Raising a lower bound one three-body moment at a time: two O–O σ bonds of trioxidane with its O1–O2 and O2–O3 bonds stretched to 2.10 Å

Trioxidane (H₂O₃, SMILES OOO, with its heavy atoms numbered from the left), with its O1–O2 and O2–O3 bonds stretched from 1.39 to 2.10 Å. We keep 4 electrons in 4 atom-centred combinations of RHF/6-31G orbitals, and freeze the other 22. They are 1 = p(O1→O2), 2 = p(O2→O1), 3 = p(O2→O3), 4 = p(O3→O2).

Let a_p and b_p remove an up and a down electron from orbital p, and E_pq = a_p†a_q + b_p†b_q. Then H = Σ h_pq E_pq + ½ Σ (pq|rs) (E_pq E_rs − δ_qr E_ps) is defined by these rounded integrals, with h_pq = h_qp and (pq|rs) = (qp|rs) = (rs|pq). Any others are set to zero. That can drop small repulsion integrals, apart from their mean field, which we add to h. With that and the rounding, this H is only a model of the active space. Energies are in millihartree.
h11 = −1349, h22 = −1922, h33 = −1922, h44 = −1349, h12 = −68, h13 = −3, h14 = −4, h23 = −21, h24 = −3, h34 = −68
(11|11) = 790, (11|22) = 300, (11|33) = 263, (11|44) = 164, (22|22) = 801, (22|33) = 714, (22|44) = 263, (33|33) = 801, (33|44) = 300, (44|44) = 790
(12|12) = 6, (23|23) = 43, (34|34) = 6
(11|12) = −13, (11|24) = 3, (22|12) = −12, (22|13) = 3, (22|23) = 3, (22|24) = 4, (22|34) = −13, (33|12) = −13, (33|13) = 4, (33|23) = 3, (33|24) = 3, (33|34) = −12, (44|13) = 3, (44|34) = −13

E₀ is the lowest energy of this finite-basis H for N↑ = 2 up and N↓ = 2 down electrons. Write u_p = a_p†a_p and d_p = b_p†b_p for the occupations. ⟨H⟩ is linear in the moments, the expectation values of normal-ordered products, which make up the reduced density matrices (RDMs). As H is real, we can take the state to be real, so that a product and its adjoint have the same moment. We also average every state over exchanging up and down, so that ⟨d1⟩ = ⟨u1⟩ and so on. Minimizing ⟨H⟩ over all values of the moments that meet a chosen set of necessary conditions is a semidefinite program, and gives a lower bound (the variational 2-RDM method, or bootstrap).

The N-representability conditions that we impose are:
- Sum rules: ⟨(N↑ − 2)X⟩ = ⟨(N↓ − 2)X⟩ = 0, where X is 1, a_p†a_q or b_p†b_q.
- Products of occupations have the moments of some probability distribution over determinants. Any other moment has the box bounds ±0.5.
- The square O†O has ⟨O†O⟩ ≥ 0 for every real combination O of the operators in a chosen basis, so that their moment matrix ⟨A†B⟩ is positive semidefinite. It has a block for each way of changing N↑ and N↓, up to exchanging them: a†a (with b†b and 1), a†b, aa, ba, a†a†, a†b†, a and a†. Complete blocks give the P (pair), Q (hole pair) and G (particle–hole) conditions.

This H is small enough to diagonalize, so we do that first. To make a trial state, we take the main kets of the exact lowest state, and optimize and round their amplitudes. This trial state, which we don't normalize, gives an upper bound. In its kets, pq creates the singlet pair a_p†b_q† + a_q†b_p†, and pp creates a_p†b_p†.
ψ = 50|12 34⟩ + 16|12 33⟩ + 16|22 34⟩ + 13|11 34⟩ + 13|12 44⟩ + 12|14 23⟩ + 7|11 33⟩ + 7|22 44⟩ + 5|22 33⟩ + 3|11 44⟩
Its energy is U ≈ −4682.027, and its correlation energy, counted from the determinant of its most occupied natural orbitals, is 253. The orbitals hold 0.98, 1.02, 1.02 and 0.98 electrons. By the gap we mean U minus the lower bound, and by a gain or loss a rise or fall of the lower bound.

Let T be a product that moves one or two electrons, and let Π project on a pattern of occupations of some spin orbitals that T leaves alone, its spectators. The Cauchy–Schwarz inequality gives |⟨ΠT⟩| ≤ √(⟨ΠT†T⟩⟨ΠTT†⟩), which is the condition from a 2×2 moment matrix. For T = a1†a2, say, T†T = u2(1 − u1) and TT† = u1(1 − u2). So the right side has the probabilities of the determinants that ΠT acts on and leads to, and our distribution gives both. With one spectator for a T that moves two electrons, or two for a T that moves one, the left sides for all the patterns share a single new three-body moment z: the average of T times the spectators' occupations. Each confines z to an interval, and if the intervals don't meet, the minimizer is ruled out.

We start with these operators in the basis:
Complete blocks: aa, ba, a†a†, a†b†
The bound is then −4739.7.

At each step we add one three-body moment with its inequalities. A candidate's conflict is the highest lower end of its intervals minus the lowest upper end, which is never positive in a true state. We work it out for every new moment whose patterns can all occur. Where it is positive, we shortlist the moments with the largest conflicts, the best by a cheap score that uses ψ, and a few at random. We try each candidate by solving again, and keep the best. Those that we show or work through are picked afterwards: the winner, and a random sample of the others. Choices are made before rounding, and ties or very near ties are broken arbitrarily. Gains, losses and computed bounds follow from the rounded gaps, so a very small gain or loss shows as zero. Moments, matrix entries, weights and other diagnostics are each rounded from unrounded values, so they can disagree in the last digits, or show as zero when small. Numbers are computed in floating point unless they are called proved. Proved bounds are rounded outwards, and the windows between them come from the printed numbers, as do percentages. By the minimizer we mean the optimal moments, taken near their analytic centre if they aren't unique.

Step 1. The gap is 57.7. We try 21 candidates, and show 6.
The off-diagonal moments that lower the minimizer's energy most, relative to ψ, are ⟨a1†a2⟩ = 0.34 (0.29 in ψ; coefficient −272 in ⟨H⟩, counting every term with this moment), ⟨a3†a4⟩ = 0.34 (0.29 in ψ; coefficient −272 in ⟨H⟩), ⟨u3a1†a2⟩ = 0.25 (0.14 in ψ; coefficient −52 in ⟨H⟩) and ⟨u2a3†a4⟩ = 0.25 (0.14 in ψ; coefficient −52 in ⟨H⟩).
The minimizer's likeliest determinants, leaving out mirror images, have these probabilities (and in ψ): u1u4d2d3 0.25 (0.25), u1u3d2d4 0.18 (0.14), u1u3d1d3 0.065 (0.0049), u2u4d2d4 0.065 (0.0049).
Take T = a1†a2 and z = ⟨d1d3T⟩. The minimizer has ⟨T⟩ = 0.336 (0.29 in ψ; coefficient −272 in ⟨H⟩), ⟨d1T⟩ = 0.168 (0.13 in ψ; coefficient −52 in ⟨H⟩) and ⟨d3T⟩ = 0.227 (0.15 in ψ; coefficient −52 in ⟨H⟩).
For d1 = 1 and d3 = 1, |z| ≤ √(0.184 × 0.0647) = 0.109.
For d1 = 1 and d3 = 0, |⟨d1T⟩ − z| ≤ √(0.25 × 0) = 0.000, so 0.168 ≤ z ≤ 0.168.
For d1 = 0 and d3 = 1, |⟨d3T⟩ − z| ≤ √(0 × 0.25) = 0.000, so 0.227 ≤ z ≤ 0.227.
For d1 = 0 and d3 = 0, |⟨T⟩ − ⟨d1T⟩ − ⟨d3T⟩ + z| ≤ √(0.0647 × 0.184) = 0.109, so −0.050 ≤ z ≤ 0.168.
The conflict is 0.118, and adding z gains 15.6.
Other candidates:
T | spectators | conflict | gain
a1†a2 | u3, d2 | 0.12 | 10.7
a1†a2 | d1, d4 | 0.12 | 15.5
a3†a4 | u2, d4 | 0.12 | 12.1
a3†a4 | d1, d4 | 0.12 | 15.5
a1†b3†b1a4 | d4 | 0.058 | 0.6
We keep T = a1†a2 with spectators d1 and d3.

Step 2. The gap is 42.1. We try 17 candidates, and show 8.
(a) Take T = a3†a4 and z = ⟨u1d3T⟩. The minimizer has ⟨T⟩ = 0.315 (0.287 in ψ; coefficient −272 in ⟨H⟩), ⟨u1T⟩ = 0.079 (0.14 in ψ; coefficient 0 in ⟨H⟩) and ⟨d3T⟩ = 0.159 (0.1578 in ψ; coefficient −48 in ⟨H⟩).
For u1 = 1 and d3 = 1, |z| ≤ √(0.162 × 0.0578) = 0.097.
For u1 = 1 and d3 = 0, |⟨u1T⟩ − z| ≤ √(0 × 0.28) = 0.000, so 0.079 ≤ z ≤ 0.079.
For u1 = 0 and d3 = 1, |⟨d3T⟩ − z| ≤ √(0.28 × 0) = 0.000, so 0.159 ≤ z ≤ 0.159.
For u1 = 0 and d3 = 0, |⟨T⟩ − ⟨u1T⟩ − ⟨d3T⟩ + z| ≤ √(0.0549 × 0.166) = 0.095, so −0.172 ≤ z ≤ 0.018.
The conflict is 0.141, and adding z gains 13.2.
(b) Take T = a3†a4 and z = ⟨u1d4T⟩. The minimizer has ⟨T⟩ = 0.315 (0.287 in ψ; coefficient −272 in ⟨H⟩), ⟨u1T⟩ = 0.079 (0.14 in ψ; coefficient 0 in ⟨H⟩) and ⟨d4T⟩ = 0.155 (0.129 in ψ; coefficient −52 in ⟨H⟩).
For u1 = 1 and d4 = 1, |z| ≤ √(0 × 0.28) = 0.000.
For u1 = 1 and d4 = 0, |⟨u1T⟩ − z| ≤ √(0.162 × 0.0576) = 0.097, so −0.018 ≤ z ≤ 0.176.
For u1 = 0 and d4 = 1, |⟨d4T⟩ − z| ≤ √(0.0546 × 0.166) = 0.095, so 0.060 ≤ z ≤ 0.250.
For u1 = 0 and d4 = 0, |⟨T⟩ − ⟨u1T⟩ − ⟨d4T⟩ + z| ≤ √(0.28 × 0) = 0.000, so −0.081 ≤ z ≤ −0.081.
The conflict is 0.141, and adding z gains 14.4.
Other candidates:
T | spectators | conflict | gain
a1†a2 | u4, d1 | 0.091 | 6.2
a1†a2 | u4, d2 | 0.091 | 6.2
a3†a4 | u2, d3 | 0.14 | 13.2
a1†b3†b2a4 | d4 | 0.10 | 1.4
a2†b3†b2a3 | u1 | 0.19 | 6.6
a2†b3†b2a3 | u4 | 0.19 | 6.6
We keep T = a3†a4 with spectators u1 and d4.

Step 3. The gap is 27.66. We try 19 candidates, and show 8.
Off the diagonal, the energy is lowered most by ⟨u3a1†a2⟩ = 0.25 (0.14 in ψ; coefficient −52 in ⟨H⟩), ⟨a2†b3†b2a3⟩ = −0.15 (−0.09 in ψ; coefficient 86 in ⟨H⟩), ⟨d2a3†a4⟩ = 0.22 (0.15 in ψ; coefficient −52 in ⟨H⟩) and ⟨a3†a4⟩ = 0.300 (0.287 in ψ; coefficient −272 in ⟨H⟩).
(a) Take T = a1†a2 and z = ⟨u3d1T⟩. The minimizer has ⟨T⟩ = 0.295 (0.287 in ψ; coefficient −272 in ⟨H⟩), ⟨d1T⟩ = 0.133 (0.129 in ψ; coefficient −52 in ⟨H⟩) and ⟨u3T⟩ = 0.255 (0.14 in ψ; coefficient −52 in ⟨H⟩).
For u3 = 1 and d1 = 1, |z| ≤ √(0.245 × 0.0378) = 0.096.
For u3 = 1 and d1 = 0, |⟨u3T⟩ − z| ≤ √(0.0144 × 0.212) = 0.055, so 0.200 ≤ z ≤ 0.310.
For u3 = 0 and d1 = 1, |⟨d1T⟩ − z| ≤ √(0.198 × 0.0082) = 0.040, so 0.093 ≤ z ≤ 0.173.
For u3 = 0 and d1 = 0, |⟨T⟩ − ⟨d1T⟩ − ⟨u3T⟩ + z| ≤ √(0.0530 × 0.231) = 0.111, so −0.018 ≤ z ≤ 0.204.
The conflict is 0.104, and adding z gains 5.04.
(b) Take T = a1†b3†b1a3 and z = ⟨u4T⟩. The minimizer has ⟨T⟩ = 0.165 (0.12 in ψ; coefficient 0 in ⟨H⟩).
For u4 = 1, |z| ≤ √(0.00028 × 0.23) = 0.008.
For u4 = 0, |⟨T⟩ − z| ≤ √(0.23 × 0.00028) = 0.008, so 0.157 ≤ z ≤ 0.173.
The conflict is 0.149, and adding z gains 0.23.
Other candidates:
T | spectators | conflict | gain
a1†a2 | u3, d4 | 0.065 | 2.98
a3†a4 | d1, d3 | 0.074 | 2.10
a3†a4 | d2, d3 | 0.074 | 2.12
a3†a4 | d2, d4 | 0.074 | 2.11
a1†b2†b4a2 | d1 | 0.0090 | 0.00
a2†b3†b2a3 | u1 | 0.14 | 4.38
We keep T = a1†a2 with spectators u3 and d1.

Step 4. The gap is 22.62. We try 14 candidates, and show 10.
The minimizer's likeliest determinants, leaving out mirror images, have these probabilities (and in ψ): u1u4d2d3 0.23 (0.25), u1u3d2d4 0.19 (0.14), u1u3d1d3 0.039 (0.0049), u2u4d2d4 0.037 (0.0049), u2u3d2d4 0.015 (0.026), u1u3d2d3 0.012 (0.026), u1u4d1d4 0.0044 (0.0009).
(a) Take T = a1†b2†b4a3 and z = ⟨u2T⟩. The minimizer has ⟨T⟩ = 0.068 (0.00 in ψ; coefficient 0 in ⟨H⟩).
For u2 = 1, |z| ≤ √(0.23 × 0) = 0.000.
For u2 = 0, |⟨T⟩ − z| ≤ √(0 × 0.23) = 0.000, so 0.068 ≤ z ≤ 0.068.
The conflict is 0.068, and adding z gains 0.08.
(b) Take T = a2†b3†b2a3 and z = ⟨u1T⟩. The minimizer has ⟨T⟩ = −0.143 (−0.09 in ψ; coefficient 86 in ⟨H⟩).
For u1 = 1, |z| ≤ √(0.19 × 0.00048) = 0.010.
For u1 = 0, |⟨T⟩ − z| ≤ √(0.00048 × 0.19) = 0.010, so −0.153 ≤ z ≤ −0.133.
The conflict is 0.123, and adding z gains 3.84.
Other candidates:
T | spectators | conflict | gain
a3†a4 | d1, d3 | 0.070 | 1.98
a3†a4 | d2, d4 | 0.071 | 1.99
a1†b3†b1a3 | u2 | 0.15 | 0.27
a1†b3†b1a3 | u4 | 0.15 | 0.27
a1†b3†b2a4 | u2 | 0.10 | 0.78
a1†b3†b2a4 | d1 | 0.10 | 0.78
a1†b3†b2a4 | d4 | 0.10 | 0.78
a2†b3†b2a3 | u4 | 0.12 | 3.84
We keep T = a2†b3†b2a3 with spectator u1.

Step 5. The gap is 18.78. We try 17 candidates, and show 8.
Off the diagonal, the energy is lowered most by ⟨d2a3†a4⟩ = 0.24 (0.15 in ψ; coefficient −52 in ⟨H⟩), ⟨a3†a4⟩ = 0.303 (0.287 in ψ; coefficient −272 in ⟨H⟩), ⟨a1†a2⟩ = 0.299 (0.287 in ψ; coefficient −272 in ⟨H⟩) and ⟨a2†a3⟩ = 0.031 (0.000 in ψ; coefficient −84 in ⟨H⟩).
(a) Take T = a2†a4 and z = ⟨d1d3T⟩. The minimizer has ⟨T⟩ = −0.0286 (0.000 in ψ; coefficient −12 in ⟨H⟩), ⟨d1T⟩ = −0.0511 (0.00 in ψ; coefficient 12 in ⟨H⟩) and ⟨d3T⟩ = 0.0081 (0.000 in ψ; coefficient 12 in ⟨H⟩).
For d1 = 1 and d3 = 1, |z| ≤ √(0.00149 × 0.0059) = 0.0030.
For d1 = 1 and d3 = 0, |⟨d1T⟩ − z| ≤ √(0.01850 × 0.2513) = 0.0682, so −0.1193 ≤ z ≤ 0.0171.
For d1 = 0 and d3 = 1, |⟨d3T⟩ − z| ≤ √(0.2513 × 0.01883) = 0.0688, so −0.0607 ≤ z ≤ 0.0769.
For d1 = 0 and d3 = 0, |⟨T⟩ − ⟨d1T⟩ − ⟨d3T⟩ + z| ≤ √(0 × 0.010) = 0.0000, so −0.0144 ≤ z ≤ −0.0144.
The conflict is 0.0114, and adding z gains 0.04.
(b) Take T = a3†a4 and z = ⟨d2d3T⟩. The minimizer has ⟨T⟩ = 0.303 (0.287 in ψ; coefficient −272 in ⟨H⟩), ⟨d2T⟩ = 0.244 (0.15 in ψ; coefficient −52 in ⟨H⟩) and ⟨d3T⟩ = 0.162 (0.158 in ψ; coefficient −48 in ⟨H⟩).
For d2 = 1 and d3 = 1, |z| ≤ √(0.262 × 0.0130) = 0.058.
For d2 = 1 and d3 = 0, |⟨d2T⟩ − z| ≤ √(0.0434 × 0.178) = 0.088, so 0.156 ≤ z ≤ 0.332.
For d2 = 0 and d3 = 1, |⟨d3T⟩ − z| ≤ √(0.169 × 0.0519) = 0.094, so 0.068 ≤ z ≤ 0.256.
For d2 = 0 and d3 = 0, |⟨T⟩ − ⟨d2T⟩ − ⟨d3T⟩ + z| ≤ √(0.0068 × 0.253) = 0.041, so 0.062 ≤ z ≤ 0.144.
The conflict is 0.098, and adding z gains 5.09.
Other candidates:
T | spectators | conflict | gain
a2†a3 | u1, d1 | 0.025 | 0.00
a2†a3 | d1, d2 | 0.019 | 0.05
a2†a3 | d3, d4 | 0.019 | 0.05
a3†a4 | u1, d2 | 0.045 | 1.07
a3†a4 | d2, d4 | 0.10 | 5.07
a2†b3†b2a4 | d4 | 0.051 | 0.35
We keep T = a3†a4 with spectators d2 and d3.

Step 6. The gap is 13.69. We try 15 candidates, and show 10.
(a) Take T = a1†b2†b3a2 and z = ⟨d1T⟩. The minimizer has ⟨T⟩ = 0.061 (0.00 in ψ; coefficient 0 in ⟨H⟩).
For d1 = 1, |z| ≤ √(0.21 × 0) = 0.000.
For d1 = 0, |⟨T⟩ − z| ≤ √(0 × 0.21) = 0.000, so 0.061 ≤ z ≤ 0.061.
The conflict is 0.061, and adding z gains 0.38.
(b) Take T = a2†b3†b4a3 and z = ⟨u1T⟩. The minimizer has ⟨T⟩ = 0.063 (0.00 in ψ; coefficient 0 in ⟨H⟩).
For u1 = 1, |z| ≤ √(0.21 × 0) = 0.000.
For u1 = 0, |⟨T⟩ − z| ≤ √(0 × 0.21) = 0.000, so 0.063 ≤ z ≤ 0.063.
The conflict is 0.063, and adding z gains 0.43.
Other candidates:
T | spectators | conflict | gain
a2†a4 | u1, d2 | 0.024 | 0.10
a2†a4 | u3, d2 | 0.024 | 0.10
a2†a4 | d2, d4 | 0.012 | 0.06
a2†a4 | d3, d4 | 0.0036 | 0.00
a1†b2†b3a2 | d4 | 0.061 | 0.38
a1†b2†b4a3 | u2 | 0.048 | 0.23
a1†b2†b4a3 | d1 | 0.048 | 0.21
a1†b2†b4a3 | d3 | 0.048 | 0.21
We keep T = a2†b3†b4a3 with spectator u1.

Step 7. The gap is 13.26. We try 17 candidates, and show 8.
Off the diagonal, the energy is lowered most by ⟨a3†a4⟩ = 0.307 (0.287 in ψ; coefficient −272 in ⟨H⟩), ⟨a1†a2⟩ = 0.306 (0.287 in ψ; coefficient −272 in ⟨H⟩), ⟨a2†a3⟩ = 0.04 (0.00 in ψ; coefficient −84 in ⟨H⟩) and ⟨a2†b3†b2a3⟩ = −0.113 (−0.091 in ψ; coefficient 86 in ⟨H⟩).
The minimizer's likeliest determinants, leaving out mirror images, have these probabilities (and in ψ): u1u4d2d3 0.21 (0.25), u1u3d2d4 0.21 (0.14), u2u4d2d4 0.049 (0.0049), u1u3d1d3 0.049 (0.0049), u1u2d3d4 0.015 (0.014), u2u3d2d3 0.012 (0.0025), u1u4d1d4 0.0078 (0.0009).
Take T = a1†b2†b3a4 and z = ⟨d1T⟩. The minimizer has ⟨T⟩ = 0.050 (0.00 in ψ; coefficient 0 in ⟨H⟩).
For d1 = 1, |z| ≤ √(0.21 × 0.000093) = 0.004.
For d1 = 0, |⟨T⟩ − z| ≤ √(0.000043 × 0.21) = 0.003, so 0.047 ≤ z ≤ 0.053.
The conflict is 0.043, and adding z gains 0.16.
Other candidates:
T | spectators | conflict | gain
a2†a3 | u4, d4 | 0.011 | 0.00
a2†a4 | u3, d1 | 0.026 | 0.00
a2†a4 | d1, d2 | 0.022 | 0.12
a2†a4 | d3, d4 | 0.022 | 0.12
a1†b1†b4a2 | d2 | 0.0033 | 0.01
a1†b2†b3a2 | d4 | 0.039 | 0.10
a2†b2†b4a3 | d3 | 0.0079 | 0.06
We keep T = a1†b2†b3a4 with spectator d1.

Step 8. The gap is 13.10. We try 15 candidates, and show 10.
(a) Take T = a1†a3 and z = ⟨d1d2T⟩. The minimizer has ⟨T⟩ = −0.0353 (0.00 in ψ; coefficient −12 in ⟨H⟩), ⟨d1T⟩ = −0.0211 (0.000 in ψ; coefficient 0 in ⟨H⟩) and ⟨d2T⟩ = −0.0024 (0.0000 in ψ; coefficient 12 in ⟨H⟩).
For d1 = 1 and d2 = 1, |z| ≤ √(0.015 × 0) = 0.0000.
For d1 = 1 and d2 = 0, |⟨d1T⟩ − z| ≤ √(0.2132 × 0.00789) = 0.0410, so −0.0621 ≤ z ≤ 0.0199.
For d1 = 0 and d2 = 1, |⟨d2T⟩ − z| ≤ √(0.01623 × 0.2104) = 0.0584, so −0.0608 ≤ z ≤ 0.0560.
For d1 = 0 and d2 = 0, |⟨T⟩ − ⟨d1T⟩ − ⟨d2T⟩ + z| ≤ √(0 × 0.015) = 0.0000, so 0.0118 ≤ z ≤ 0.0118.
The conflict is 0.0118, and adding z gains 0.01.
(b) Take T = a2†a4 and z = ⟨d1d2T⟩. The minimizer has ⟨T⟩ = −0.037 (0.00 in ψ; coefficient −12 in ⟨H⟩), ⟨d1T⟩ = −0.060 (0.00 in ψ; coefficient 12 in ⟨H⟩) and ⟨d2T⟩ = −0.004 (0.000 in ψ; coefficient 16 in ⟨H⟩).
For d1 = 1 and d2 = 1, |z| ≤ √(0.015 × 0) = 0.000.
For d1 = 1 and d2 = 0, |⟨d1T⟩ − z| ≤ √(0.0077 × 0.213) = 0.040, so −0.100 ≤ z ≤ −0.020.
For d1 = 0 and d2 = 1, |⟨d2T⟩ − z| ≤ √(0.210 × 0.0169) = 0.060, so −0.064 ≤ z ≤ 0.056.
For d1 = 0 and d2 = 0, |⟨T⟩ − ⟨d1T⟩ − ⟨d2T⟩ + z| ≤ √(0 × 0.015) = 0.000, so −0.027 ≤ z ≤ −0.027.
The conflict is 0.027, and adding z gains 0.13.
Other candidates:
T | spectators | conflict | gain
a2†a4 | u1, d1 | 0.031 | 0.00
a2†a4 | u1, d2 | 0.023 | 0.10
a2†a4 | u3, d1 | 0.031 | 0.00
a2†a4 | u3, d2 | 0.023 | 0.10
a1†b2†b4a3 | d1 | 0.030 | 0.05
a1†b4†b2a3 | u2 | 0.033 | 0.01
a1†b4†b2a3 | u4 | 0.033 | 0.01
a1†b4†b2a3 | d3 | 0.033 | 0.01
We keep T = a2†a4 with spectators d1 and d2.

Step 9. The gap is 12.97. We try 15 candidates, and show 10.
Off the diagonal, the energy is lowered most by ⟨a3†a4⟩ = 0.306 (0.287 in ψ; coefficient −272 in ⟨H⟩), ⟨a1†a2⟩ = 0.305 (0.287 in ψ; coefficient −272 in ⟨H⟩), ⟨a2†a3⟩ = 0.033 (0.000 in ψ; coefficient −84 in ⟨H⟩) and ⟨a2†b3†b2a3⟩ = −0.114 (−0.091 in ψ; coefficient 86 in ⟨H⟩).
(a) Take T = a2†a4 and z = ⟨u1d2T⟩. The minimizer has ⟨T⟩ = −0.044 (0.00 in ψ; coefficient −12 in ⟨H⟩), ⟨u1T⟩ = −0.018 (0.000 in ψ; coefficient 12 in ⟨H⟩) and ⟨d2T⟩ = −0.007 (0.000 in ψ; coefficient 16 in ⟨H⟩).
For u1 = 1 and d2 = 1, |z| ≤ √(0.21 × 0.00105) = 0.015.
For u1 = 1 and d2 = 0, |⟨u1T⟩ − z| ≤ √(0.0077 × 0.016) = 0.011, so −0.029 ≤ z ≤ −0.007.
For u1 = 0 and d2 = 1, |⟨d2T⟩ − z| ≤ √(0.016 × 0.016) = 0.016, so −0.023 ≤ z ≤ 0.009.
For u1 = 0 and d2 = 0, |⟨T⟩ − ⟨u1T⟩ − ⟨d2T⟩ + z| ≤ √(0.0000021 × 0.21) = 0.001, so 0.018 ≤ z ≤ 0.020.
The conflict is 0.025, and adding z gains 0.11.
(b) Take T = a1†b4†b2a3 and z = ⟨d1T⟩. The minimizer has ⟨T⟩ = −0.053 (−0.01 in ψ; coefficient 0 in ⟨H⟩).
For d1 = 1, |z| ≤ √(0.016 × 0.0077) = 0.011.
For d1 = 0, |⟨T⟩ − z| ≤ √(0.0135 × 0.016) = 0.015, so −0.068 ≤ z ≤ −0.038.
The conflict is 0.027, and adding z gains 0.01.
Other candidates:
T | spectators | conflict | gain
a1†a3 | u2, d3 | 0.014 | 0.05
a1†a3 | d2, d4 | 0.013 | 0.08
a2†a4 | u3, d2 | 0.025 | 0.11
a1†b2†b3a2 | d4 | 0.027 | 0.08
a1†b3†b4a3 | u2 | 0.032 | 0.02
a1†b3†b4a3 | u4 | 0.032 | 0.02
a1†b4†b2a3 | u2 | 0.028 | 0.01
a1†b4†b2a3 | u4 | 0.028 | 0.01
We keep T = a2†a4 with spectators u1 and d2.

With 9 three-body moments, the bound is −4694.89 and the gap is 12.86. We stop here to keep the program small. This is what each of the earlier moments is now worth:
T | spectators | gain when added | loss if removed now
a1†a2 | d1, d3 | 15.6 | 6.05
a3†a4 | u1, d4 | 14.4 | 5.51
a1†a2 | u3, d1 | 5.04 | 4.67
a2†b3†b2a3 | u1 | 3.84 | 7.57
a3†a4 | d2, d3 | 5.09 | 5.39
a2†b3†b4a3 | u1 | 0.43 | 0.59
a1†b2†b3a4 | d1 | 0.16 | 0.14
a2†a4 | d1, d2 | 0.13 | 0.14
Adding all the 231 other such moments whose patterns can all occur would leave a gap of 10.57.
For comparison, complete P, Q and G conditions with our distribution over determinants but none of these inequalities would leave a gap of 6.98. Adding the T1 and T2 conditions as well, ⟨O†O + OO†⟩ ≥ 0 for every cubic O, would leave 0.901.

The sum-of-squares certificate for the conditions that we chose, rounded to rational numbers and verified in exact arithmetic, proves E₀ ≥ −4694.89.

With the trial state, we have proved −4694.89 ≤ E₀ ≤ −4682.02, a window of 12.87, or 5.1% of ψ's correlation energy. Our earlier diagonalization gave E₀ ≈ −4682.68, so the lower bound is off by 12.21 and the upper by 0.66.